Anticommuting sets for the Ising model in a tilted field on an infinite sawtooth chain

Each site has a spin ½ with Pauli matrices X, Y, Z, and a string is a product of these. H is the sum of h over all shifts of the site numbers by multiples of 2. Enclose the ground-state energy per cell, e₀, for
  (a) h = 3Z₁Z₂ − Z₁Z₃ + 3Z₂Z₃ − 3X₁ − X₂ − 2Z₁ − Z₂
  (b) h = −2Z₁Z₂ − 2Z₁Z₃ − 2Z₂Z₃ − 5X₁ − 5X₂ − 2Z₁ − 2Z₂
  (c) h = −2Z₁Z₂ − Z₁Z₃ − Z₂Z₃ − 5X₁ − 4X₂ − 2Z₁ − Z₂

Bounds are rounded outwards (lower ones down, upper ones up). Percentages come from the rounded numbers as printed.

(a) Giving each term its own lowest eigenvalue, e₀ ≥ −14. After averaging the state over shifts, a string and its shifts have the same mean. These terms anticommute:
  Z₁Z₂ with X₁, X₂
  Z₁Z₃ with X₁, X₃
  Z₂Z₃ with X₂, X₃
  X₁ with Z₁
  X₂ with Z₂
A sum Σ aP of mutually anticommuting strings squares to Σ a², so it is at least −√(Σ a²). Splitting the terms into such groups,
  −3X₁ + 3Z₁Z₂ ≥ −√(9 + 9) = −3√2
  −X₂ + 3Z₂Z₃ ≥ −√(1 + 9) = −√10
  −2Z₁ − Z₂ − Z₁Z₃ ≥ −4 (term by term)
and e₀ ≥ −4 − 3√2 − √10 ≥ −11.4050.

Putting a = ⟨P⟩ gives Σ⟨P⟩² ≤ 1 on any such set. These inequalities can be added with weights, even where the sets overlap. The weighted sets
  2 × {X₁, Z₁}
  1 × {X₂, Z₂}
  3 × {Z₁Z₂, X₁}
  1 × {Z₁Z₃, X₁}
  2 × {Z₂Z₃, X₂}
  1 × {Z₂Z₃, X₃}
add up to 3⟨Z₁Z₂⟩² + ⟨Z₁Z₃⟩² + 3⟨Z₂Z₃⟩² + 7⟨X₁⟩² + 3⟨X₂⟩² + 2⟨Z₁⟩² + ⟨Z₂⟩² ≤ 10. By Cauchy–Schwarz, with each squared coupling divided by its coefficient in that sum,
  ⟨h⟩² ≤ 10·(9/3 + 1 + 9/3 + 9/7 + 1/3 + 4/2 + 1) = 2440/21,
so e₀ ≥ −10.7792.

For an upper bound, take the state (unnormalized, with Z = 1 on ↑), repeated every two sites:
  |↑↑⟩ + 7|↓↑⟩ + |↓↓⟩ on sites 2 and 3, with ⟨X₂⟩ = ⟨X₃⟩ = 14/51, ⟨Z₂⟩ = −49/51, ⟨Z₃⟩ = 49/51, ⟨Z₂Z₃⟩ = −47/51
A term's mean is the product of its parts' means in the blocks. This gives ⟨h⟩ = 3·(49/51)·(−49/51) − (49/51)·(49/51) + 3·(−47/51) − 3·(14/51) − 14/51 − 2·(49/51) + 49/51 ≤ −8.5159.

Hence −10.7792 ≤ e₀ ≤ −8.5159, a gap of 27% of the trial energy's depth below the spectrum's mean (at 0). A ring of 12 sites gives −8.551 (uncertified).

(b) Term by term, e₀ ≥ −20. Grouping the terms,
  −5X₁ − 2Z₁ ≥ −√(25 + 4) = −√29
  −5X₂ − 2Z₂ ≥ −√(25 + 4) = −√29
  −2Z₁Z₂ − 2Z₁Z₃ − 2Z₂Z₃ ≥ −6 (term by term)
and e₀ ≥ −6 − 2√29 ≥ −16.7704.

The weighted sets
  2 × {X₁, Z₁}
  2 × {X₂, Z₂}
  1 × {Z₁Z₂, X₁}
  1 × {Z₁Z₂, X₂}
  2 × {Z₁Z₃, X₁}
  2 × {Z₂Z₃, X₂}
add up to 2⟨Z₁Z₂⟩² + 2⟨Z₁Z₃⟩² + 2⟨Z₂Z₃⟩² + 5⟨X₁⟩² + 5⟨X₂⟩² + 2⟨Z₁⟩² + 2⟨Z₂⟩² ≤ 10. By Cauchy–Schwarz,
  ⟨h⟩² ≤ 10·(4/2 + 4/2 + 4/2 + 25/5 + 25/5 + 4/2 + 4/2) = 200,
so e₀ ≥ −10√2 ≥ −14.1422.

For an upper bound, take the state, repeated every two sites:
  7|↑↑⟩ + 2|↑↓⟩ + 3|↓↑⟩ + |↓↓⟩ on sites 2 and 3, with ⟨X₂⟩ = 46/63, ⟨Z₂⟩ = 43/63, ⟨X₃⟩ = 34/63, ⟨Z₃⟩ = 53/63, ⟨Z₂Z₃⟩ = 37/63
This gives ⟨h⟩ = −2·(53/63)·(43/63) − 2·(53/63)·(53/63) − 2·(37/63) − 5·(34/63) − 5·(46/63) − 2·(53/63) − 2·(43/63) ≤ −13.1352.

Hence −14.1422 ≤ e₀ ≤ −13.1352, a gap of 7.7% of the trial energy's depth below the spectrum's mean (at 0). A ring of 12 sites gives −13.189.

(c) Term by term, e₀ ≥ −16. Grouping the terms,
  −5X₁ − 2Z₁ ≥ −√(25 + 4) = −√29
  −4X₂ − 2Z₁Z₂ ≥ −√(16 + 4) = −2√5
  −Z₂ − Z₁Z₃ − Z₂Z₃ ≥ −3 (term by term)
and e₀ ≥ −3 − 2√5 − √29 ≥ −12.8574.

The weighted sets
  2 × {X₁, Z₁}
  1 × {X₂, Z₂}
  1 × {Z₁Z₂, X₁}
  1 × {Z₁Z₂, X₂}
  1 × {Z₁Z₃, X₁}
  1 × {Z₂Z₃, X₂}
add up to 2⟨Z₁Z₂⟩² + ⟨Z₁Z₃⟩² + ⟨Z₂Z₃⟩² + 4⟨X₁⟩² + 3⟨X₂⟩² + 2⟨Z₁⟩² + ⟨Z₂⟩² ≤ 7. By Cauchy–Schwarz,
  ⟨h⟩² ≤ 7·(4/2 + 1 + 1 + 25/4 + 16/3 + 4/2 + 1) = 1561/12,
so e₀ ≥ −11.4055.

For an upper bound, take the state, repeated every two sites:
  5|↑↑⟩ + 2|↑↓⟩ + 2|↓↑⟩ + |↓↓⟩ on sites 1 and 2, with ⟨X₁⟩ = ⟨Z₁⟩ = ⟨X₂⟩ = ⟨Z₂⟩ = 12/17, ⟨Z₁Z₂⟩ = 9/17
This gives ⟨h⟩ = −2·(9/17) − (12/17)·(12/17) − (12/17)·(12/17) − 5·(12/17) − 4·(12/17) − 2·(12/17) − 12/17 = −3042/289 ≤ −10.5259.

Hence −11.4055 ≤ e₀ ≤ −10.5259, a gap of 8.4% of the trial energy's depth below the spectrum's mean (at 0). A ring of 12 sites gives −10.614.